CH⁶⁺ at a bond length of 0.2: a short moment bootstrap, with its complete proof

An electron moves around two fixed nuclei on the z axis: A, of charge 6, at z = −0.1, and B, of charge 1, at z = 0.1. Its distances are a from A and b from B. E is the ground-state energy. In atomic units, without the constant Coulomb energy between A and B,
  H = −∇²/2 + V, with V = −6/a − 1/b.
A large variational calculation gives a computed E, which guides the searches but is not used in the proofs. The task is to bound E from both sides without a basis set, by a proof that can be checked by hand.

Use the prolate spheroidal coordinates λ = 5(a + b) and μ = 5(a − b), and let p = λ² − μ², so that λ ≥ 1, −1 ≤ μ ≤ 1 and V = 50μ/p − 70λ/p. The lowest state is unique and has no nodes, so it is a function of λ and μ. With Δ = ∇²,
  |∇λ|² = 100(λ² − 1)/p, |∇μ|² = 100(1 − μ²)/p, ∇λ·∇μ = 0, Δλ = 200λ/p, Δμ = −200μ/p.

Let ψ be the lowest state, ⟨X⟩ the mean of X with weight |ψ|², and g = ∇ ln ψ. For any function f, ⟨f(H − E)⟩ = 0, which after integrating by parts reads
  ⟨f|g|²/2 + f(V − E) − Δf/4⟩ = 0.
For any vector field Y, integrating by parts gives
  ⟨Y·g + div Y/2⟩ = 0,
where div(h∇v) = ∇h·∇v + hΔv. Here Y and ∇f must stay bounded near the charges, have no jumps, and grow at most like a power, so that no boundary term is left. The bootstrap keeps a few of these identities, forgets that they come from a wave function, and allows any probability distribution of the configuration and of g that satisfies them. The bound is the lowest energy of any allowed distribution. An identity that this distribution already satisfies can't improve it alone. One that it violates may not either, if other distributions tie with it. To prove a bound, add the identities with multipliers, so that f and Y become sums. Completing the square in g gives
  ⟨f(V − E) − Δf/4 + div Y/2 − |Y|²/(2f)⟩ ≤ 0, provided that f ≥ 0.
So if the function in these brackets is nowhere negative with E₀ in place of E, then (E − E₀)⟨f⟩ ≥ 0, and E ≥ E₀. “Proved” means that this was verified rigorously for all configurations by Bernstein subdivision. Proved bounds are rounded outwards, the window comes from the printed bounds, and its percentage is rounded up. Limits are for ε → 0⁺, and a vanishing probability can still add to a mean that is large there. The distributions are rounded, so they meet even the kept identities only to within about 3% of their terms.

Each round scans a list of 18 simple identities for single additions, taking each f with its matching Y. It also looks for groups, by adding all the identities up to some degree and, if they gain, dropping the least useful in turn. It sets aside additions that gain too little, are numerically doubtful, or would bring more than 6 new identities or 12 in all. Of the rest it keeps the one with the largest estimate of ln(old gap/new gap)/(n + 1), even if another has a better bound. Here n is the number of identities added, and the gap is to the computed E. Any other additions shown are picked afterwards, and only if their bounds are worse and don't nearly tie. The tests on the distributions also come afterwards, and play no part in the choice.

Start with (1) and (2):
  (1) f = 1: ⟨|g|²⟩/2 + 50⟨μ/p⟩ − 70⟨λ/p⟩ − E = 0.
  (2) Y = ∇λ: ⟨∇λ·g⟩ + 100⟨λ/p⟩ = 0.
With f = 1 and Y = 1.2∇λ, E ≥ −72 is proved.
The allowed distribution with the lowest energy is about this one (computed), which no wave function has:
  probability 1 at λ = 1/ε + 1, μ = 0 (far away, in the midplane), with g = −1.2∇λ
  probability 2.4ε at λ = 1, μ = ε − 1 (at A), with g = −1.2∇λ

Round 1. Some of the candidate identities, tested on this distribution with E = −72:
  (3) Y = ∇μ: ⟨∇μ·g⟩ − 100⟨μ/p⟩ = 0.
    Here the left side is 0 + 120 ≈ 120.
  (4) Y = μ∇μ: ⟨μ∇μ·g⟩ + 50⟨1/p⟩ − 150⟨μ²/p⟩ = 0.
    Here the left side is 0 + 60 − 180 ≈ −120.
  (5) f = λ: ⟨λ|g|²⟩/2 − 50⟨λ/p⟩ − 70⟨λ²/p⟩ + 50⟨λμ/p⟩ − E⟨λ⟩ = 0.
    Here the left side tends to +∞.
  (6) Y = λ∇λ: ⟨λ∇λ·g⟩ + 150⟨λ²/p⟩ − 50⟨1/p⟩ = 0.
    Here the left side tends to −∞.
Adding identities to those kept so far would give (computed):
  (3): E ≥ −24.5
  (3) and (4): E ≥ −22.6
  (4): E ≥ −32.2
  (5) and (6): E ≥ −55.2
Keep (3) and (4). The optimum is near f = 1 and Y = 0.655∇λ + (0.506 − 0.0622μ)∇μ. To more digits, its bound is −22.58.
The search goes on, and adds identities in four more rounds. A short proof is then sought for each round in turn, from the last back, and this is the latest round that gives one. The best bound proved along the way, by Bernstein subdivision, is E ≥ −22.212, with f = 1 + 0.0018λ² − 0.0377μ² and Y = (0.6339 + 0.0117λ − 0.025μ²)∇λ + (0.515 − 0.0963μ + 0.0009λ² − 0.034μ²)∇μ.

No short proof is found for E₀ = −22.6 or −22.7, so settle for E₀ = −23. Try larger and larger scales for the multipliers, rounding them to whole numbers one at a time and optimizing the rest again. The shortest proof found has f = 30 and Y = 20∇λ + (15 − 2μ)∇μ. Then
  Δf = 0
  div Y = −200(1 − 20λ + 15μ − 3μ²)/p
  |Y|² = 40000(λ² − 1)/p + 100(1 − μ²)(15 − 2μ)²/p
  U = f(V − E₀) − Δf/4 + div Y/2 = 10(69p − 10(1 + λ − 3μ²))/p
No term of f is negative, so it remains to show that 2fU ≥ |Y|². Multiply by D = λ² − μ², which is positive:
  2DU = −200 − 200λ + 1380λ² − 780μ²
  D|Y|² = −17500 − 6000μ + 40000λ² − 22100μ² + 6000μ³ − 400μ⁴
  N = D(2fU − |Y|²) = 11500 − 6000λ + 6000μ + 1400λ² − 1300μ² − 6000μ³ + 400μ⁴
N/(Df²) is lowest near λ = 3, μ = −0.61, so try simple squares, including some that are small there, along with factors that can't be negative in any configuration, and choose among them by linear programming:
  N = 800(3 − λ)² + 240(1 − μ)(3 + 5μ)² + 960(1 + μ) + 50(1 − μ²)² + 600(λ − 1)² + 530 + 350μ⁴
In the final forms, every term is a product of squares and of factors that are nonnegative in the allowed ranges, so N ≥ 0 everywhere, and E ≥ −23.

For an upper bound, try ψ = P exp(−S), with S = αλ and P a polynomial. With the parameters optimized (computed), a constant polynomial gives −19.702.
For one more term in it, 10 candidates are tried. The best, and a few of those that do clearly worse, would give:
  μ³: −20.796
  μ⁴: −19.726
  μ: −21.984
Keep μ.
The other nine are tried for the next term, and are listed in the same way:
  μ⁴: −22.121
  λ: −21.984
  μ²: −22.161
Keep μ².

Take S = 11λ/17 and P = 11 − 6μ + 2μ². By the variational principle E ≤ ⟨WP² + |∇P|²/2⟩/⟨P²⟩, where ⟨X⟩ is now the mean of X with weight exp(−2S). Here
  W = V + ΔS/2 − |∇S|²/2 = 10(605 − 153λ + 1445μ − 605λ²)/(289p)
  P² = 121 − 132μ + 80μ² − 24μ³ + 4μ⁴
  |∇P|²/2 = 200(9 − 12μ − 5μ² + 12μ³ − 4μ⁴)/p
The volume element is proportional to λ² − μ², with μ from −1 to 1 and λ from 1 to ∞. Every integrand is then a polynomial times exp(−kλ), and the integrals Aₙ of λⁿ exp(−kλ) obey Aₙ = A₀ + nAₙ₋₁/k.
With the exact means, ⟨P²⟩ ≈ 146.290 and ⟨WP² + |∇P|²/2⟩ ≈ −3241.52, which proves E ≤ −22.158.

Together, −23 ≤ E ≤ −22.158, a window of 0.842. The continuum starts at 0, so the state is bound, and the window is at most 3.8% of its binding energy.